Bounds on the spin states of a dimer of σ-, π- and δ-bonded ions with five electrons

The cluster has eight orbitals and five electrons, with model parameters in eV:
- ion A: orbitals σ, π, π′ and δ at ε = 0, with σ raised by 0.3; U = 2.5, J = 0.5
- ion B: orbitals σ, π, π′ and δ at ε = −0.5, with σ raised by 0.3; U = 2.5, J = 0.5
Each atom has Σ εᵢnᵢ + U Σ nᵢ↑nᵢ↓, plus Kanamori's (U − 5J/2)nᵢnⱼ − 2J Sᵢ·Sⱼ + J(c†ᵢ↑c†ᵢ↓cⱼ↓cⱼ↑ + h.c.) for each pair of its orbitals. The hopping −t Σσ (c†ᵢσ cⱼσ + h.c.) has t = 1.2 for A(σ)–B(σ); t = 0.6 for A(π)–B(π) and A(π′)–B(π′); t = 0.15 for A(δ)–B(δ).

E(S) is this finite model's lowest energy with total spin S, measured from 2.5 eV, the rounded minimum without hopping. Which spin is lowest, and how much of the Hilbert space does a proof need?

Bounds are rounded outwards (lower ones down, upper ones up). Unless stated otherwise, differences and percentages come from the printed numbers, and those marked ≤ are rounded up.

Write n(s) for an atom with n electrons and spin s. The atomic multiplets used below are
- A: 1(1/2) at 0 and 0.3; 2(1) at 1 and 1.3; 2(0) at 2.3; 3(3/2) at 3 and 3.3; 3(1/2) at 4.8 and 4.841
- B: 2(1) at 0 and 0.3; 3(3/2) at 1.5 and 1.8; 3(1/2) at 3.3 and 3.341; 4(2) at 4.3

Sort the states of spin S into classes by the multiplet on each atom. If a state's parts have lengths xₖ, then ⟨H⟩ ≥ Σ fₖxₖ² − 2Σ τₖₗxₖxₗ, where fₖ is class k's atomic energy and τₖₗ, for l < k, is the norm of the hopping between two classes. So this comparison matrix's lowest eigenvalue bounds E(S) from below. H also conserves the parity of the electron count in each of {A(σ), B(σ)}, {A(π), B(π)}, {A(π′), B(π′)} and {A(δ), B(δ)}, so each parity sector can have its own matrix, and E(S) is at least the least of their bounds. Numerically a lowest state lies in (even, even, odd, even) for S = 1/2, (even, odd, odd, odd) for S = 3/2 and (odd, odd, odd, even) for S = 5/2. There the matrix has 62 classes for S = 1/2, 28 classes for S = 3/2 and six classes for S = 5/2, of which the table lists the main ones.

class | A B | f | τ to earlier rows, S = 1/2 | τ to earlier rows, S = 3/2 | τ to earlier rows, S = 5/2 | x² at the bound, S = 5/2 | true weight
1 | 2(1) 3(3/2) | 1 + 1.8 − 2.5 = 0.3 | no such state | no such state | – | 0.356 | 0.356
2 | 2(1) 3(3/2) | 1.3 + 1.5 − 2.5 = 0.3 | no such state | no such state | – | 0.180 | 0.180
3 | 2(1) 3(3/2) | 0.6 | – | – | no such state | – | –
4 | 3(3/2) 2(1) | 3 + 0.3 − 2.5 = 0.8 | no such state | no such state | 0.849 to 1 | 0.087 | 0.087
5 | 3(3/2) 2(1) | 3.3 − 2.5 = 0.8 | no such state | no such state | 1.20 to 1, 0.849 to 2 | 0.261 | 0.261
6 | 3(3/2) 2(1) | 1.1 | 0.200 to 3 | 0.618 to 3 | no such state | – | –
7 | 2(0) 3(3/2) | 1.6 | no such state | – | no such state | – | –
8 | 1(1/2) 4(2) | 1.8 | no such state | no such state | 0.849 to 1, 1.20 to 2 | 0.090 | 0.090
9 | 2(1) 3(1/2) | 1.841 | 0.945 to 6 | 0.747 to 6 | no such state | – | –
10 | 1(1/2) 4(2) | 2.1 | no such state | 0.528 to 3, 0.681 to 7 | no such state | – | –
11 | 2(1) 3(1/2) | 2.1 | 0.803 to 6 | 0.636 to 6 | no such state | – | –
12 | 3(1/2) 2(1) | 2.341 | 0.945 to 3, 0.0803 to 9, 0.334 to 11 | 0.747 to 3, 0.578 to 7, 0.248 to 9, 0.668 to 11 | no such state | – | –
13 | 3(1/2) 2(1) | 2.6 | 0.803 to 3, 0.334 to 9, 0.300 to 11 | 0.636 to 3, 0.862 to 7, 0.668 to 9, 0.505 to 11 | no such state | – | –
14 | 2(0) 3(1/2) | 3.1 | 0.578 to 12, 0.749 to 13 | no such state | no such state | – | –
the rest | … | … | … | … | … | 0.026 | 0.026

With their entries unrounded, the whole matrices' lowest eigenvalues are at least −2.4018, −1.9656 and −1.5743. Next, keep all states below a cut in f. Alone they give an upper bound. Keeping their coupling to the rest, whose own block is replaced by floors from its comparison matrix, gives a lower bound. For S = 5/2 the cuts keep 39, 52, 56 and 56 of 56 states. The last row is a verified diagonalization, and the others took 7.4 s in all.

method | E(1/2) | E(3/2) | E(5/2)
classes by charge alone | ≥ −3.142 | ≥ −3.078 | ≥ −1.921
classes by multiplet | ≥ −2.767 | ≥ −2.632 | ≥ −1.575
classes by multiplet and parity | ≥ −2.402 | ≥ −2.375 | ≥ −1.575
cut at 1 eV | [−2.402, −0.070] | [−2.375, −0.571] | [−1.575, −1.108]
cut at 3 eV | [−2.033, −0.630] | [−1.754, −1.044] | [−1.575, −1.459]
cut at 6 eV | [−1.264, −1.039] | [−1.324, −1.220] | [−1.575, −1.574]
cut at 10 eV | [−1.225, −1.201] | [−1.323, −1.318] | [−1.575, −1.574]
all states | [−1.2242, −1.2241] | [−1.3225, −1.3224] | [−1.5743, −1.5742]

For S = 5/2 the multiplet bound in the sector shown is tight to 10⁻⁶ eV before rounding. The ground state is a sextet, and the quartet is 251.7 to 251.9 meV higher. Given its upper bound, the rows down to the cut at 6 eV already exclude the other spins shown. Comparing the bounds by multiplet and parity with each other would wrongly favour S = 1/2. Successive intervals from S = 1/2 are in the ratio 1 : 2.56, where a Heisenberg coupling gives 1 : 5/3 and pure double exchange gives equal ones.

With every hopping scaled, the bound by multiplet and parity and a numerical eigenvector give these brackets.

factor | E(1/2) | E(3/2) | E(5/2) | width/|E(5/2)|
0.25 | [−0.0459, −0.0418] | [−0.0420, −0.0394] | [−0.04155, −0.04154] | ≤0.03%
0.5 | [−0.369, −0.170] | [−0.524, −0.221] | [−0.47704, −0.47703] | ≤0.01%
1.5 | [−5.073, −2.981] | [−4.464, −2.989] | [−2.72188, −2.72187] | ≤0.01%
2 | [−7.852, −4.886] | [−6.623, −4.741] | [−3.88956, −3.88955] | ≤0.01%